A Landau-level droplet of ten spin-polarized fermions at L = 61 with Gaussian repulsion: bounds from smaller clusters

Ten spin-polarized fermions in the plane are restricted to one Landau level, with orbitals of angular momentum 0, 1, 2, … and total angular momentum L = 61, which leaves 212 states. A pair of relative angular momentum m (odd) has the energy V_m = (3/4)^m, as for a Gaussian potential in the lowest level. Bound the least interaction energy E.

Bounds are rounded outwards (lower ones down, upper ones up), the certificate's constant down, and the first term of each S(x) up. Gaps come from the printed numbers.

The energy is Σ V_m n_m, where n_m ≥ 0 is the mean number of pairs with that m, so conditions on the n_m bound it from below. The m of the 45 pairs sum to 10/2 times the part of L that isn't in the centre of mass, so Σ m n_m ≤ 10·61/2 = 305, a mean m ≤ 61/9. The optimum, on the convex hull of V_m, is n₅ = 5 and n₇ = 40, with V₅ = 243/1024 and V₇ ≈ 0.1335, so E ≥ 5·(243/1024) + 40·0.1335 → 6.52.

The guiding-centre structure factor at wave number √x is a mean square. Averaged over directions, that says S(x) = 5 exp(x/2) + Σ n_m L_m(x) ≥ 0, with Laguerre's L_m. With the first term rounded up, that optimum has S(0.5) ≈ 6.43 + 5·(−0.446) + 40·(−0.518) ≈ −16.5. Imposing it at 19 points up to x = 5 gives 12.39, at n₁ ≈ 6.30, n₃ ≈ 11.29, n₅ ≈ 10.12, n₁₁ ≈ 5.28 and n₁₃ ≈ 12.01 (rounded afterwards). The rounded certificate is V_m ≥ 0.6044 − 0.0399 m + 0.388 L_m(0.5) + 0.0069 L_m(1.5) + 0.00577 L_m(2) for m = 1, 3, …, 61, so E ≥ 45·0.6044 − 0.0399·305 − 0.388·6.43 − 0.0069·10.59 − 0.00577·13.6 ≥ 12.38. The unrounded certificate, which isn't printed, proves the stronger 12.39.

Clusters give another bound. Let e_k(M) be the least energy of k particles with angular momentum M. Any k of the ten have the same energy per pair as the whole, and a mean internal M ≤ 61(k − 1)/9, so the lower convex hull of e_k over all M ≤ 61 bounds that energy. Only M near the mean are listed, but the hull also takes in the others, bounded by diagonalization or by the hull for k − 1.
k = 3, mean M ≤ 122/9: for M = 9 to 18, e₃ ≥ 0.9, 0.9, 0.8222, 0.6023, 0.6023, 0.578, 0.4027, 0.4027, 0.4027, 0.2693. The hull rests on M = 12 and 15, so E ≥ (45/3)·[(13/27)·0.6023 + (14/27)·0.4027] ≥ 7.48.
k = 4, mean M ≤ 61/3: for M = 16 to 25, e₄ ≥ 1.7992, 1.6661, 1.4251, 1.4251, 1.3632, 1.2628, 1.0632, 1.0632, 1.028, 0.9738. The hull rests on M = 18 and 22, so E ≥ (45/6)·[(5/12)·1.4251 + (7/12)·1.0632] ≥ 9.10.
k = 5, mean M ≤ 244/9: for M = 23 to 32, e₅ ≥ 2.86, 2.759, 2.5323, 2.5033, 2.4169, 2.3006, 2.2205, 2.0053, 2.0053, 1.9509. The hull rests on M = 25 and 30, so E ≥ (45/10)·[(26/45)·2.5323 + (19/45)·2.0053] ≥ 10.39.

From above, the best single configuration, in the orbitals 0, 1, 4, 5, 6, 7, 8, 9, 10, 11, has n₁, n₃, …, n₁₅ ≈ 9.07, 8.43, 6.86, 5.12, 3.91, 3.27, 3.16, 2.42 and, from all its unrounded n_m, E ≤ 13.23. Diagonalization gives 8.75, 7.95, 7.34, 5.45, 4.28, 3.45, 2.77, 2.16 and E ≤ 12.97.
bound | largest matrix | E ≥ | gap/12.97 | time
pairs | 1 | 6.52 | 50% | –
pairs and S(x) | 1 | 12.39 | 4.5% | 20 ms
k = 3 | 27 | 7.48 | 42% | 20 ms
k = 4 | 150 | 9.10 | 30% | 70 ms
k = 5 | 1115 | 10.39 | 20% | 2 s

For L = 58 to 63, the best of these methods, rerun at each L, put E in [12.99, 13.69], [12.79, 13.42], [12.59, 13.19], [12.39, 12.97], [12.19, 12.79], [11.99, 12.53].